Onsager's lower bound for Er²⁸⁺

Er²⁸⁺ (zirconium-like erbium) has 40 electrons and a fixed nucleus, with H = Σᵢ(−½∇ᵢ² − 68/rᵢ) + W (continuum, nonrelativistic, atomic units), where W sums 1/rᵢⱼ over 780 pairs. Bound its lowest energy E by replacing W with a one-electron potential.

Bounds are rounded outwards (lower ones down, upper ones up). Gaps and percentages come from the printed numbers.

The Hartree–Fock determinant [Kr] 4d⁴ ⁵D gives E ≤ −12116. Its repulsion, 3043, is a spherical Hartree energy of 3269 less X = 226 for exchange and self-interaction. Dropping W leaves hydrogenic shells with 2, 8, 18 and 12 electrons, so E ≥ −68²(2/2 + 8/8 + 18/18 + 12/32) = −15606.

Smear each electron into a unit cloud ∝ exp(−|x − xᵢ|²/s²). By Newton's theorem two clouds repel by at most 1/rᵢⱼ, and the 40 clouds minus any screening charge σ have positive Coulomb energy, a square that we drop. If σ is a sum of Gaussians with charges q and radii a,

W ≥ Σᵢu(rᵢ) − D,  u(r) = Σq erf(r/√(a² + s²))/r − 1/(√(2π)s),  D = ΣΣqq′/√(π(a² + a′²)).

The electrons are now independent, so E is at least the sum of the 40 lowest levels of −½∇² − 68/r + u, less D. One Gaussian, with q = 34.1, a = 0.16 and s = 0.052, makes u = 34.1 erf(r/√0.028304)/r − 1/(0.052√(2π)) and D = 34.1²/(0.16√(2π)) ≤ 2899.34. Sturm counts bound the levels from below, per electron: 1s² −2092.69, 2s² −378.79, 2p⁶ −373.00, 3s² −115.57, 3p⁶ −109.46, 3d¹⁰ −95.17, 4s² −59.09, 4p⁶ −56.54, 4d⁴ −51.27, so E ≥ −9683.06 − 2899.34 ≥ −12583.

Mean radii run from 0.022 to 0.50, so let each electron take, at each r, the allowed s that makes u largest. Each row refits the parameters (the first four rows start from the later ones), and its gap is measured from −12116.

Gaussians in σ | total charge | allowed widths | E ≥ | gap | gap/X | seconds
1 | 34.1 | 0.052 | −12583 | 467 | 2.07 | 0.6
4 | 40.03 | 0.046 | −12488 | 372 | 1.65 | 0.6
4 | 40.1 | 0.029, 0.081 | −12385 | 269 | 1.19 | 0.7
4 | 40.14 | 0.025, 0.056, 0.13 | −12357 | 241 | 1.07 | 0.9
1 | 33.3 | all | −12486 | 370 | 1.64 | 0.4
2 | 37.8 | all | −12346 | 230 | 1.02 | 0.6
3 | 39.7 | all | −12330 | 214 | 0.947 | 1
4 | 39.9 | all | −12328 | 212 | 0.938 | 2

Of the first row's gap, more Gaussians alone remove 20%, free widths alone 21%, and both 55%.

With the single width 0.046, (q, a) = (0.93, 0.05), (5.7, 0.065), (17.3, 0.16), (16.1, 0.4) gives D ≤ 3063.58 and, per electron, the lower bounds 1s² −2066.28, 2s² −369.95, 2p⁶ −360.38, 3s² −113.18, 3p⁶ −107.23, 3d¹⁰ −94.01, 4s² −52.14, 4p⁶ −49.56, 4d⁴ −44.40, so E ≥ −9423.82 − 3063.58 ≥ −12488.

The last row's (q, a) = (1.6, 0.021), (5.8, 0.061), (16.4, 0.16), (16.1, 0.41) gives D ≤ 3166.05 (the unrounded sum of self-energies near 48.6, 220, 671, 252 and cross terms near 162, 183, 70.8, 627, 254, 677). At a few radii, with one term for each Gaussian and the smeared electron's self-energy last, adding the terms as rounded:

r | best s | u(r) | screened charge 68 − ru
0.01 | 0.015 | 67 + 103 + 115 + 44 − 27 = 302 | 65.0
0.02 | 0.017 | 56 + 100 + 114 + 44 − 23 = 291 | 62.2
0.05 | 0.026 | 30.9 + 82.8 + 110.6 + 44.0 − 15.3 = 253.0 | 55.4
0.1 | 0.041 | 16.0 + 54.8 + 99.7 + 43.2 − 9.7 = 204.0 | 47.6
0.2 | 0.069 | 8.0 + 28.9 + 73.4 + 40.5 − 5.8 = 145.0 | 39.0
0.5 | 0.17 | 3.20 + 11.60 + 32.72 + 28.62 − 2.35 = 73.79 | 31.1
1 | 0.40 | 1.60 + 5.80 + 16.38 + 15.88 − 1.00 = 38.66 | 29.3

Its lowest levels, beside those of the bare nucleus:

subshell | electrons | −68²/2n² | level ≥ | running sum
1s | 2 | −2312 | −2024.02 | −4048.04
2s | 2 | −578 | −362.27 | −4772.58
2p | 6 | −578 | −349.02 | −6866.70
3s | 2 | −257 | −110.57 | −7087.84
3p | 6 | −257 | −104.39 | −7714.18
3d | 10 | −257 | −92.62 | −8640.38
4s | 2 | −145 | −47.26 | −8734.90
4p | 6 | −145 | −44.60 | −9002.50
4d | 4 | −145 | −39.75 | −9161.50

So E ≥ −9161.50 − 3166.05 ≥ −12328, and the gap of 212 is 1.7% of the upper bound's size and 7.0% of the repulsion. Deleting each Gaussian in turn, without refitting, costs 48, 260, 769 and 264.

Evaluating each step in the determinant splits the gap (uncertified):

source | first row | last row
smearing | 209.9 | 93.4
square: clouds about their spherical mean | 160.3 | 116.4
square: that mean minus σ | 86.3 | 0.3
the rest: orbital relaxation, mesh and rounding | 10.5 | 1.9

The hole energy, u minus the potential of σ, stands in for exchange. Per electron:

orbital | ⟨r⟩ | s there | exchange | hole energy | ratio
1s | 0.022 | 0.018 | −23.7 | −36.0 | 1.5
2s | 0.094 | 0.039 | −9.61 | −16.8 | 1.7
2p | 0.080 | 0.035 | −9.53 | −18.6 | 2.0
3s | 0.24 | 0.081 | −4.64 | −8.38 | 1.8
3p | 0.23 | 0.078 | −4.50 | −8.82 | 2.0
3d | 0.20 | 0.069 | −4.27 | −9.32 | 2.2
4s | 0.50 | 0.17 | −2.13 | −4.15 | 1.9
4p | 0.50 | 0.17 | −1.91 | −4.20 | 2.2
4d | 0.49 | 0.17 | −1.87 | −4.19 | 2.2

Summed over the determinant's electrons, hole energies overshoot exchange by 25, 69, 84 and 27 in shells n = 1, 2, 3 and 4. The gap is 5.5 times the 4d orbital's binding energy, 38.5, far too coarse for ionization energies.